Casimir bounds for Cr₄ as a centred triangle

All 4 sites are Cr³⁺ (s = 3/2). H = Σ J Sᵢ·Sⱼ over 6 bonds (model values, cm⁻¹):
J = 10 on 1–3, 1–4
J = 8 on 1–2
J = 4 on 2–3, 2–4, 3–4
Bound E₀, the lowest of its 256 energies, by splitting H into solvable pieces.

Bounds are rounded outwards (lower ones down, upper ones up). Gaps, the slack and its shares come from the printed numbers.

If H is a sum of pieces, E₀ is at least the sum of their lowest eigenvalues. S(A) sums the spins on the sites A, so S(A)² = Σ s(s+1) + 2Σ Sᵢ·Sⱼ. Two such spins of sizes a and b, coupled to c (written a ⊗ b → c), have S(A)·S(B) = [c(c+1) − a(a+1) − b(b+1)]/2. Images are under (3 4).

Minimizing each bond, E₀ ≥ −8×(3/2)×(3/2 + 1) − 2×10×(3/2)×(3/2 + 1) − 3×4×(3/2)×(3/2 + 1) = −150. That would need S₁·S(2,3,4) = −3×3.75 = −11.25, below its minimum −8.25.

A star is a site with some of its neighbours. A linear program shares the couplings among stars:
  8 S₁·S(2,3,4) ≥ −8×(3/2)×(9/2 + 1) = −66
  2 S₃·S(1,2,4) ≥ −2×(3/2)×(9/2 + 1) = −16.5; likewise S₄·S(1,2,3)
  2 S₂·S(3,4) ≥ −2×(3/2)×(3 + 1) = −12
Pairs in several pieces get their full J: 8 + 2 = 10 on 1–3; 2×2 = 4 on 2–3, 3–4 (and pairs equivalent by symmetry). So E₀ ≥ −66 − 2×16.5 − 12 = −111. No weights do better: ⟨Sᵢ·Sⱼ⟩ = −2.25 on 1–2, 3–4; −3 on 1–3, 1–4, 2–3, 2–4 obeys all such inequalities at this energy. But it makes S(1,2,3,4)² = 15 + 2×(−2×2.25 − 4×3) = −18, below its minimum 0.

Adding triangles and tetrahedra:
  2 S₁·S(3,4) ≥ −2×(3/2)×(3 + 1) = −12
  2 S(1,2,3)² ≥ 2×(1/2)×(3/2) = 1.5; likewise S(1,2,4)²
  2 S(1,3,4)² ≥ 2×(1/2)×(3/2) = 1.5
Pairs in several pieces get their full J: 2×4 = 8 on 1–2; 2×4 + 2 = 10 on 1–3 (and pairs equivalent by symmetry). Subtract the squares' s(s+1) terms, 18×3.75 = 67.5. So E₀ ≥ −12 + 2×1.5 + 1.5 − 67.5 = −75. Bicliques such as S(1,2)·S(3,4) gain nothing.

S(A)², S(B)² and S(A)·S(B) commute, so mixed pieces are solvable too, bonded or not:
  8 S₁·S(2,3,4) + 2 S(2,3,4)² is least at 3/2 ⊗ 5/2 → 1: 8×(−5.25) + 2×8.75 = −24.5
  2 S₁·S(3,4) ≥ −2×(3/2)×(3 + 1) = −12
Pairs in several pieces get their full J: 8 + 2 = 10 on 1–3. Subtract the squares' s(s+1) terms, 6×3.75 = 22.5. So E₀ ≥ −24.5 − 12 − 22.5 = −59.

Any state's mean energy bounds E₀ from above. A collinear state with 3, 4 down frustrates 1–2, 3–4 and gives −2×22.5 − 2×9 + 9 + 18 = −36. In a coupled state Sᵢ acts as gᵢS(A) (projection theorem), with g = 1 at first. Joining A to B adds the energy K times the product S(A)·S(B), where K = Σ J gᵢgⱼ over the bonds between them:
  Align S(3,4) to 3: g = 1/2, inner bonds 4×2.25 = 9.
  S₂ with S(3,4), 3/2 ⊗ 3 → 5/2: product (8.75 − 3.75 − 12)/2 = −3.5, K = 2×4×(1/2) = 4, energy −14; g scales by (3.75 − 3.5)/8.75 = 1/35 and 34/35.
  S₁ with S(2,3,4), 3/2 ⊗ 5/2 → 1: product (2 − 3.75 − 8.75)/2 = −5.25, K = 8×(1/35) + 2×10×(17/35) = 348/35, energy −52.2.
So E₀ ≤ 9 − 14 − 52.2 = −57.2, with S = 1.

method | certified E₀ | relative gap to −57.684
6 bonds | ≥ −150.000 | 160%
+ 16 stars | ≥ −111.000 | 92%
+ 5 triangles and tetrahedra | ≥ −75.000 | 30%
+ 3 bicliques | ≥ −75.000 | 30%
2 pieces as above | ≥ −59.000 | 2.3%
SDP, ⟨O†O⟩ ≥ 0 for O linear in the spins (4 moments, <0.1 s) | ≥ −66.001 | 14%
SDP, O quadratic (17 moments, <0.1 s) | ≥ −57.754 | 0.12%
collinear | ≤ −36.000 | 38%
coupled | ≤ −57.200 | 0.84%
diagonalization (blocks ≤ 11, <0.1 s) | −57.685 to −57.684 | 0

Uncertified ⟨Sᵢ·Sⱼ⟩, averaged over images, in the ground state (coupled state in brackets): 0.39 (−0.15) on 1–2, −2.77 (−2.55) on 1–3, −1.80 (−1.75) on 2–3, 2.25 (2.25) on 3–4. The last split's slack, −57.684 + 59 = 1.316, divides among its pieces by how far their means in that state (from unrounded correlations) exceed their minima:
piece | mean | minimum | share with images
2 S₁·S(3,4) | −11.076 | −12 | 70%
8 S₁·S(2,3,4) + 2 S(2,3,4)² | −24.11 | −24.5 | 30%

Diagonalization finds S = 1 for the ground state. It puts other total spins, led by 0, above −57.001, so at least 0.683 cm⁻¹ higher.